The transverse-field Ising model on an 8-site fragment of the honeycomb lattice, at Γ = 1

With Pauli matrices on 8 sites, H = C − Γ Σ Xᵢ and C = Σ J ZᵢZⱼ over 7 bonds:
J = 1 on 1–3, 2–4, 3–5, 4–5, 4–7, 6–7, 7–8
Bound the lowest energy E₀.

Bounds are rounded outwards (lower ones down, upper ones up), and the values g(b) are rounded down before they are summed. Errors come from the printed bounds.

C is least, −7, in 2 configurations, such as {1,2,5,7} down. So −7 − 8×1 = −15 ≤ E₀ ≤ −8, the energy with every X = 1. Give each site half of its bonds' energy, of size at most ½Σ|J|. Xᵢ anticommutes with that, so E₀ ≥ −4×√(1² + 0.5²) − 2×√(1² + 1²) − 2×√(1² + 1.5²) ≥ −10.907.

No off-diagonal element is positive, so E₀ ≥ min Hψ/ψ over configurations, for any ψ > 0 (Barta). Take ψ = r^(C/2) with r = 0.653. If flipping site i raises C by 2bᵢ, then Hψ/ψ = Σ g(bᵢ) with g(b) = −b/2 − 0.653ᵇ, which is at least −1.779 at b = 3, −1.427 at 2, −1.153 at 1, −1 at 0, −1.032 at −1, −1.346 at −2, −2.092 at −3. The worst configuration at each value of C:
C | configurations | down spins of the worst | Hψ/ψ
−7 | 2 | {1,2,5,7} | 2g(3) + 2g(2) + 4g(1) ≥ −11.024
−5 | 14 | {2,5,7} | 2g(3) + g(2) + 3g(1) + g(0) + g(−1) ≥ −10.476
−3 | 42 | {1,2,3,5,7} | 2g(3) + 3g(1) + g(0) + g(−1) + g(−2) ≥ −10.395
−1 | 70 | {1,2,5} | 2g(2) + 3g(1) + 2g(−1) + g(−3) ≥ −10.469
1 | 70 | {1,5} | 2g(2) + g(1) + 4g(−1) + g(−3) ≥ −10.227
3 | 42 | {3} | g(2) + g(1) + g(0) + 3g(−1) + 2g(−3) ≥ −10.86
5 | 14 | {1} | g(1) + g(0) + 3g(−1) + g(−2) + 2g(−3) ≥ −10.779
7 | 2 | {} | 4g(−1) + 2g(−2) + 2g(−3) ≥ −11.004
So Barta's bound is E₀ ≥ −11.024.

The eigenvector certifies −9.89894 ≤ E₀ ≤ −9.89893. It has mean X ≈ 0.73, and weight ≈ 0.25 on the 2 minima of C. Optimized Barta and Rayleigh bounds, with sizes counted after symmetry, and errors from that upper end relative to the 1.89893 that it gains below −8:
  log ψ ∝ C (1 parameter): −11.019 (59%) and −9.763 (7.2%)
  a weight per bond (6 parameters): −10.841 (50%) and −9.769 (6.8%)
  + ZᵢZⱼ at distance 2 (13 parameters): −10.203 (16%) and −9.872 (1.4%)
  + all ZᵢZⱼ (22 parameters): −10.086 (9.9%) and −9.8910 (0.42%)
  + any function of each bᵢ (24 parameters): −10.017 (6.2%) and −9.8944 (0.24%)
Minimizing ⟨H⟩ subject only to ⟨O†O⟩ ≥ 0 needs no enumeration. It gives −10.101 (11%; 73 moments) with O spanned by 1 and single Paulis, −10.101 (11%; 113 moments) with bond ZZ too and −9.918 (1.0%; 435 moments, 0.1 s) with all bond strings.

The two simple lower bounds at other fields, each retuned:
Γ | anticommutation ≥ | r | Barta ≥ | E₀ ≤
0.25 | −7.34 | 0.394 | −7.51 | −7.17
3 | −25.20 | 0.85 | −25.22 | −24.58
10 | −80.38 | 0.9513 | −80.38 | −80.17